Testing a local energy checked on a grid for a well between two plateaus

(a) A particle on the line has H = −d²/dx² + V with V = 20 tanh⁴x − (1/4) tanh³x (ħ²/2m = 1). E₀ is its lowest energy. Put t = tanh x ∈ (−1, 1), so that t′ = 1 − t² and V = 20t⁴ − t³/4, which tends to 81/4 on the left and 79/4 on the right. Let C be the least value of Hξ/ξ at t = −1/2, 0 and 1/2, where ξ > 0 has −ξ′/ξ = 17t³/2 + 5t/2. Prove or refute the claim E₀ ≥ C.
(b) A particle on the line has H = −d²/dx² + V with V = 20 tanh⁴x − tanh³x (ħ²/2m = 1). Put t = tanh x ∈ (−1, 1), so that t′ = 1 − t² and V = 20t⁴ − t³, which tends to 21 on the left and 19 on the right. Let C be the least value of Hξ/ξ at t = −1/2, 0 and 1/2, where ξ > 0 has −ξ′/ξ = 8t³ + 5t/2. The rest is as in (a).
(c) A particle on the line has H = −d²/dx² + V with V = 20 tanh⁴x − 4 tanh³x (ħ²/2m = 1). Put t = tanh x ∈ (−1, 1), so that t′ = 1 − t² and V = 20t⁴ − 4t³, which tends to 24 on the left and 16 on the right. Let C be the least value of Hξ/ξ at t = −1/2, 0 and 1/2, where ξ > 0 has −ξ′/ξ = 26t³/3 + 7t/3. The rest is as in (a).

Bounds are rounded outwards (lower ones down, upper ones up), and in the proof C is rounded towards E₀. Gaps and percentages come from the rounded numbers as printed.

(a) The local energy is 20t⁴ − t³/4 + (−51t⁴/2 + 23t² + 5/2) − (289t⁶/4 + 85t⁴/2 + 25t²/4) = −289t⁶/4 − 48t⁴ − t³/4 + 67t²/4 + 5/2, with the values
  t = −1/2: −289/256 − 3 + 1/32 + 67/16 + 5/2 = 663/256
  t = 0: 5/2
  t = 1/2: −289/256 − 3 − 1/32 + 67/16 + 5/2 = 647/256
so C = 5/2 = 2.5. But as t → 1 it tends to −289/4 − 48 − 1/4 + 67/4 + 5/2 = −405/4, which is lower, so Barta's inequality with ξ does not give C.

Take ψ = φ = sech³x, so that ψ′/φ = −3t. Averaging over the normalized φ², (n + 6)⟨tⁿ⁺¹⟩ = n⟨tⁿ⁻¹⟩, so ⟨t²⟩ = 1/7, ⟨t³⟩ = 0 and ⟨t⁴⟩ = 1/21. Then
  kinetic = ⟨9t²⟩ = 9/7
  potential = ⟨20t⁴ − t³/4⟩ = 20/21
and E₀ ≤ 9/7 + 20/21 = 47/21 < 2.24. That is less than C, so the claim is false.

A valid lower bound. For real W(x), integrating ‖ψ′ + Wψ‖² by parts gives H = A†A + U, with A = d/dx + W and U = V + W′ − W². As A†A ≥ 0, E₀ ≥ inf U, and a number lies under U if the difference can be written with no negative term. With W = at, U = 20t⁴ − t³/4 − (a² + a)t² + a, and inf U is largest near a = 2.22. For W = 2t,
  W′ = 2 − 2t² and W² = 4t²
  U = 20t⁴ − t³/4 − 6t² + 2
  U − 3/2 = 20t⁴ − t³/4 − 6t² + 1/2 = 20(t² − t/160 − 3/20)² + (1 − t)(t/1280 + 49/1280) + 3/256 ≥ 0
so E₀ ≥ 3/2 = 1.5.

So 1.50 ≤ E₀ ≤ 2.24, a gap of 33% of the zero-point energy. Numerically (uncertified) E₀ ≈ 2.213. On the same scale the lower bound misses it by 32%, and the upper by 1.2%. C = 2.5 lies above the numerical E₀ by 13% of that scale.

(b) The local energy is 20t⁴ − t³ + (−24t⁴ + 43t²/2 + 5/2) − (64t⁶ + 40t⁴ + 25t²/4) = −64t⁶ − 44t⁴ − t³ + 61t²/4 + 5/2, with the values
  t = −1/2: −1 − 11/4 + 1/8 + 61/16 + 5/2 = 43/16
  t = 0: 5/2
  t = 1/2: −1 − 11/4 − 1/8 + 61/16 + 5/2 = 39/16
so C = 39/16 > 2.437. But as t → 1 it tends to −64 − 44 − 1 + 61/4 + 5/2 = −365/4, which is lower, so Barta's inequality with ξ does not give C.

Take ψ = φ = sech³x, so that ψ′/φ = −3t. Averaging over the normalized φ², (n + 6)⟨tⁿ⁺¹⟩ = n⟨tⁿ⁻¹⟩, so ⟨t²⟩ = 1/7, ⟨t³⟩ = 0 and ⟨t⁴⟩ = 1/21. Then
  kinetic = ⟨9t²⟩ = 9/7
  potential = ⟨20t⁴ − t³⟩ = 20/21
and E₀ ≤ 9/7 + 20/21 = 47/21 < 2.239. That is less than C, so the claim is false.

A valid lower bound. With W = bt³ + at, U = −b²t⁶ + (−2ab − 3b + 20)t⁴ − t³ + (−a² − a + 3b)t² + a, and inf U is largest near a = 2.13 and b = 1.98. For W = 2t³ + 21t/10,
  W′ = −6t⁴ + 39t²/10 + 21/10 and W² = 4t⁶ + 42t⁴/5 + 441t²/100
  U = −4t⁶ + 28t⁴/5 − t³ − 51t²/100 + 21/10
  U − 1502/729 = −4t⁶ + 28t⁴/5 − t³ − 51t²/100 + 289/7290 = (t − 1/3)²[(1 − t)[(t + 1/5)²(4t + 61/15) + (t + 23/75)² + 43/16875] + 79/810] + 233t²/2700 ≥ 0
so E₀ ≥ 1502/729 > 2.060.

So 2.060 ≤ E₀ ≤ 2.239, a gap of 8.1% of the zero-point energy (2.21). Numerically (uncertified) E₀ ≈ 2.2094. On the same scale the lower bound misses it by 6.8%, and the upper by 1.3%. C = 2.4375 lies above the numerical E₀ by 10% of that scale.

(c) The local energy is 20t⁴ − 4t³ + (−26t⁴ + 71t²/3 + 7/3) − (676t⁶/9 + 364t⁴/9 + 49t²/9) = −676t⁶/9 − 418t⁴/9 − 4t³ + 164t²/9 + 7/3, with the values
  t = −1/2: −169/144 − 209/72 + 1/2 + 41/9 + 7/3 = 53/16
  t = 0: 7/3
  t = 1/2: −169/144 − 209/72 − 1/2 + 41/9 + 7/3 = 37/16
so C = 37/16 > 2.312. But as t → 1 it tends to −676/9 − 418/9 − 4 + 164/9 + 7/3 = −105, which is lower, so Barta's inequality with ξ does not give C.

Take ψ = φ = e^(x/4) sech³x, so that ψ′/φ = 1/4 − 3t. Averaging over the normalized φ², (n + 6)⟨tⁿ⁺¹⟩ = n⟨tⁿ⁻¹⟩ + (1/2)⟨tⁿ⟩, so ⟨t⟩ = 1/12, ⟨t²⟩ = 25/168, ⟨t³⟩ = 27/896 and ⟨t⁴⟩ = 827/16128. Then
  kinetic = ⟨9t² − 3t/2 + 1/16⟩ = 75/56 − 1/8 + 1/16 = 143/112
  potential = ⟨20t⁴ − 4t³⟩ = 4135/4032 − 27/224 = 3649/4032
and E₀ ≤ 143/112 + 3649/4032 = 8797/4032 < 2.182. That is less than C, so the claim is false.

A valid lower bound. With W = kt³ + bt + a, U = −k²t⁶ + (−2bk − 3k + 20)t⁴ − (2ak + 4)t³ + (−b² − b + 3k)t² − 2abt + b − a², and inf U is largest near a = −0.117, b = 2.10 and k = 1.76. For W = 11t³/6 + 2t − 1/12,
  W′ = −11t⁴/2 + 7t²/2 + 2 and W² = 121t⁶/36 + 22t⁴/3 − 11t³/36 + 4t² − t/3 + 1/144
  U = −121t⁶/36 + 43t⁴/6 − 133t³/36 − t²/2 + t/3 + 287/144
  U − 31/16 = (1 − t)[(t − 1/2)²[(t + 1/6)²(121t/36 + 551/108) + (1/2)(t + 61/216)² + 1301/207036] + (7921/81792)(t + 53/178)²] ≥ 0
so E₀ ≥ 31/16 > 1.937.

So 1.937 ≤ E₀ ≤ 2.182, a gap of 11% of the zero-point energy (2.16). Numerically (uncertified) E₀ ≈ 2.1554. On the same scale the lower bound misses it by 10%, and the upper by 1.2%. C = 2.3125 lies above the numerical E₀ by 7.3% of that scale.